# Decoupling the two spins with squares of Cholesky vectors: one Cl–O σ bond and three lone pairs of chlorine peroxide with its Cl1–O2–O3–Cl4 dihedral at 180°

Chlorine peroxide (Cl₂O₂, SMILES ClOOCl, with its heavy atoms numbered from the left), turned about its O2–O3 bond so that the dihedral Cl1–O2–O3–Cl4 is 180° (from 85°). Bond lengths in Å: Cl1–O2 1.74. We keep 8 electrons in 5 localized RHF/6-31G orbitals, and freeze the other 42. Filled in the mean field: 1 = sp(O2), 2 = σ(Cl1–O2), 3 = p(O2), 4 = p(Cl1). Empty: 5 = σ*(Cl1–O2). The exchange integrals (pq|pq) listed below are rounded up, to keep the repulsion positive.

H = Σ h_pq E_pq + ½ Σ (pq|rs) (E_pq E_rs − δ_qr E_ps), where E_pq = a†_p↑ a_q↑ + a†_p↓ a_q↓. It is defined by these rounded integrals, in millihartree, with h_pq = h_qp and (pq|rs) = (qp|rs) = (rs|pq). Any others are zero.
h11 = −4893, h22 = −4485, h33 = −4523, h44 = −2886, h55 = −3587, h12 = −380, h15 = 86, h25 = 697, h34 = −41
(11|11) = 900, (11|22) = 552, (11|33) = 765, (11|44) = 260, (11|55) = 496, (22|22) = 653, (22|33) = 588, (22|44) = 387, (22|55) = 556, (33|33) = 821, (33|44) = 274, (33|55) = 508, (44|44) = 542, (44|55) = 411, (55|55) = 526
(12|12) = 46, (13|13) = 130, (14|14) = 1, (15|15) = 50, (23|23) = 41, (24|24) = 15, (25|25) = 173, (34|34) = 2, (35|35) = 23, (45|45) = 22
(11|12) = −8, (11|15) = 38, (11|25) = −206, (11|34) = −8, (22|12) = 59, (22|15) = −47, (22|25) = −108, (22|34) = 3, (33|12) = 33, (33|15) = −2, (33|25) = −208, (33|34) = −7, (44|12) = 12, (44|15) = −33, (44|25) = 93, (55|12) = 32, (55|15) = −34, (55|25) = −54, (55|34) = −2
(12|15) = −44, (12|25) = −21, (12|34) = 2, (13|14) = −4, (13|23) = 37, (13|24) = 7, (13|35) = −17, (13|45) = 4, (14|24) = −2, (14|45) = −2, (15|25) = −3, (15|34) = −2, (23|24) = 7, (23|35) = −27, (23|45) = 6, (24|35) = −1, (24|45) = 17, (25|34) = 3, (35|45) = −1

Proved bounds are rounded outwards, and the gaps between them come from the printed numbers. Means, estimates and other approximate numbers below are rounded one at a time, so a list of them can miss its exact total in the last digit, and one that shows as zero may just be small. The bounds and gains that are used to compare choices come from unrounded coefficients, so a proof with rounded ones can differ from them. Choices that are combined are tuned again together, so their gains do not simply add.

The aim is to bound the lowest energy E of 8 electrons from below. Every level has a state with four electrons of each spin. One spin then has 5 states, against 25 for both together. So the plan is to pay for the repulsion between opposite spins with squares, and to solve what is left for each spin exactly.

## A trial state

H is small enough to diagonalize numerically, so we use the ground state and its energy to choose a short trial state, allowing up to seven configurations and 26 determinants in all. For an upper bound, mix these configurations, where |↑↓222⟩ means a†_1↑ a†_2↓ a†_3↑ a†_3↓ a†_4↑ a†_4↓ a†_5↑ a†_5↓ acting on the vacuum, and so on:
φ1 = |22220⟩
φ2 = |20222⟩
φ3 = |↑↓222⟩ − |↓↑222⟩
φ4 = |02222⟩
φ5 = |22202⟩
φ6 = |22022⟩
The determinant |22220⟩ has the energy −2·4893 − 2·4485 − 2·4523 − 2·2886 + 900 + 653 + 821 + 542 + 4·552 + 4·765 + 4·260 + 4·588 + 4·387 + 4·274 − 2·46 − 2·130 − 2·1 − 2·41 − 2·15 − 2·2 = −19824. By the Slater–Condon rules, the lower triangle of ⟨φi|H + 19824|φj⟩ is
φ1: 0
φ2: 173, 1235
φ3: 6, −532, 2626
φ4: 50, 46, −398, 1748
φ5: 22, 15, 4, 1, 682
φ6: 23, 41, −74, 130, 2, 777
Take ψ = 100 φ1 − 15 φ2 − 4 φ3 − 3 φ4 − 3 φ5 − 2 φ6. Then ⟨ψ|H + 19824|ψ⟩ = −296259 and ⟨ψ|ψ⟩ = 10279, so E ≤ −19824 − 296259/10279 ≤ −19852.8.

## The repulsion between the spins

For one spin, let δn1 be the occupation of orbital 1 less its value in φ1, let T12 = a†_1 a_2 + a†_2 a_1, and so on, and let X_pq be δn_p for p = q and T_pq for p < q. Then
H = −8568 + H↑ + H↓ + C, with C = Σ (pq|rs) X_pq↑ X_rs↓.
Here H↑ has all the terms that act only on up electrons, along with the mean field of the down electrons in φ1, and likewise H↓. Eliminate δn5, since the δn add up to zero, and factorize C by Cholesky's method, each time taking the largest remaining diagonal element among the T that excite φ1. With the vectors rounded, and their weights lowered to keep the rest positive,
C = 171 L1↑ L1↓ + 49 L2↑ L2↓ + 22 L3↑ L3↓ + 21 L4↑ L4↓ + C′
L1 = T25 − 0.88 δn1 − 0.31 δn2 − 0.89 δn3 + 0.85 δn4 − 0.12 T12 − 0.02 T15 + 0.02 T34
L2 = T15 + 1.38 δn1 − 0.28 δn2 + 0.58 δn3 + 0.08 δn4 − 0.89 T12 + 0.01 T25 − 0.04 T34
L3 = T35 − 0.74 T13 − 1.17 T23 − 0.04 T24 − 0.04 T45
L4 = T45 + 0.15 T13 − 0.09 T14 + 0.23 T23 + 0.77 T24 − 0.01 T35
Exact elimination shows that the matrix of C′ is positive too, so C′ is a sum of more such terms.

## The plain squares

The square (L↑ + L↓)² shows that L↑ L↓ ≥ −½ L↑² − ½ L↓². Using this for every term cancels the repulsion within each spin too, and leaves each spin the one-electron operator
F = −5762 − 502.5 δn1 − 589 δn2 − 135.5 δn3 − 251 δn4 − 42 δn5 − 229.5 T12 + 16 T15 − 53 T25 − 62.5 T34
Its lowest eigenvalue, rounded down and checked in exact arithmetic, gives Onsager's bound, E ≥ −8568 − 2·5770.9 = −20109.8, which is about 257.0 below the upper bound. In φ1, each T_ia from a filled to an empty orbital has ⟨T_ia²⟩ = 1, so these squares have the mean Σ (ia|ia) = 50 + 173 + 23 + 22 = 268.

## Squares that nearly vanish

Let A be the anti-Hermitian partner of L, with a†_i a_a − a†_a a_i in place of each such T_ia, and no other terms. Then L + A annihilates φ1. For any w > 0 and any y,
w |L↑ + y A↑ + L↓/4w|² = ½ L↑ L↓ + w |L↑ + y A↑|² + L↓²/16w,
where |B|² = B†B, and the same square with the spins exchanged pays for the other half. The plain square has w = ¼ and y = 0. With y near 1, a larger w lowers φ1 less, but lowers the state that L excites more. Suppose that L has the weight K, and that the state excited by its first T lies Δ above φ1 in F. If nothing else mattered, the best values would be w = √(Δ² + K²)/4K and y = Δ/√(Δ² + K²), and would raise the bound by K + Δ − √(Δ² + K²).

That estimate takes each vector alone, and ignores all other states and terms. The last column is what each really adds to those above it, with every w and y tuned (computed, not proved).

| vector | K | Δ | estimated w | estimated gain | computed gain |
| --- | --- | --- | --- | --- | --- |
| L1 | 171 | 547 | 0.8 | 144.9 | 106.4 |
| L2 | 49 | 460.5 | 2.4 | 46.4 | 40.0 |
| L3 | 22 | 93.5 | 1.1 | 19.4 | 1.0 |
| L4 | 21 | 209 | 2.5 | 19.9 | 0.7 |

Treat L1 and L2, and keep the plain squares for the rest. Each spin is then left with the matrix F − Σ K (w |L + y A|² + L²/16w − ½ L²). Rounding can spoil the best w and y, so for a proof we tune them three times, with different safety margins, and keep the best rounded set.
Tuning gives (w, y) = (0.3, 1) for L1 and (w, y) = (0.39, 1.16) for L2. With one spin's occupations written in a row, the diagonal elements of its matrix are then about
11110: −5696, 11101: −5554, 11011: −5670, 10111: −5373, 01111: −5382
Its lowest eigenvector has a weight of about 0.00 on the mean field, and its lowest eigenvalue is at least −5697.8. So E ≥ −8568 − 2·5697.8 = −19963.6.

The lower bound is at most 110.8 below the upper bound. Evaluating each nonnegative part in ψ shows where that slack lies.

| part | slack |
| --- | --- |
| the squares for L1 | 31.5 |
| the squares for L2 | 16.7 |
| the plain squares for the rest of C | 48.5 |
| each spin's matrix, above its lowest eigenvalue | 14.1 |

## Recentring

Each spin can now move away from the mean field without paying for the repulsion between the two spins' displacements. To make it pay, measure each X from a new centre x. Then
C = Σ (pq|rs) [(X↑ − x)_pq (X↓ − x)_rs + x_pq (X↑ + X↓ − x)_rs].
Treat the first term as before, with the same A, and give each spin its own linear term and half of the constant. The best centres are the means of the X in the lowest state, or mixture of states, that results.

In the present eigenvector, the largest means are about −0.84 for δn3, 1.00 for δn5 and 0.73 for T34. With every vector treated, and the centres tuned to suit, going back to the plain square would lose about 7.5 for L3 and 9.8 for L4 (computed, not proved). So treat L3 and L4 too. For that choice, a numerical search leads to the centres −0.01 for δn1, −0.01 for δn2, −0.15 for δn3, −0.08 for δn4, 0.25 for δn5, 0.02 for T12, 0.06 for T15, −0.04 for T25 and 0.22 for T34.
Tuning gives (w, y) = (0.49, 0.96) for L1, (w, y) = (0.58, 0.91) for L2, (w, y) = (0.3, 0.63) for L3 and (w, y) = (0.41, 0.82) for L4. With one spin's occupations written in a row, the diagonal elements of its matrix are then about
11110: −5673, 11101: −5585, 11011: −5630, 10111: −5488, 01111: −5370
Its lowest eigenvector has a weight of about 0.29 on the mean field, and its lowest eigenvalue is at least −5673.3. So E ≥ −8568 − 2·5673.3 = −19914.6.

The lower bound is at most 61.8 below the upper bound. Evaluating each nonnegative part in ψ shows where that slack lies.

| part | slack |
| --- | --- |
| the squares for L1 | 10.2 |
| the squares for L2 | 12.2 |
| the squares for L3 | 10.5 |
| the squares for L4 | 6.1 |
| the plain squares for the rest of C | 18.4 |
| each spin's matrix, above its lowest eigenvalue | 4.4 |

## Result

So −19914.6 ≤ E ≤ −19852.8 is proved for this Hamiltonian. The window is 61.8 millihartree wide, against the 28.8 by which the upper bound lies below the mean-field determinant. Diagonalizing in floating point gives E ≈ −19853.3, which isn't part of the proof.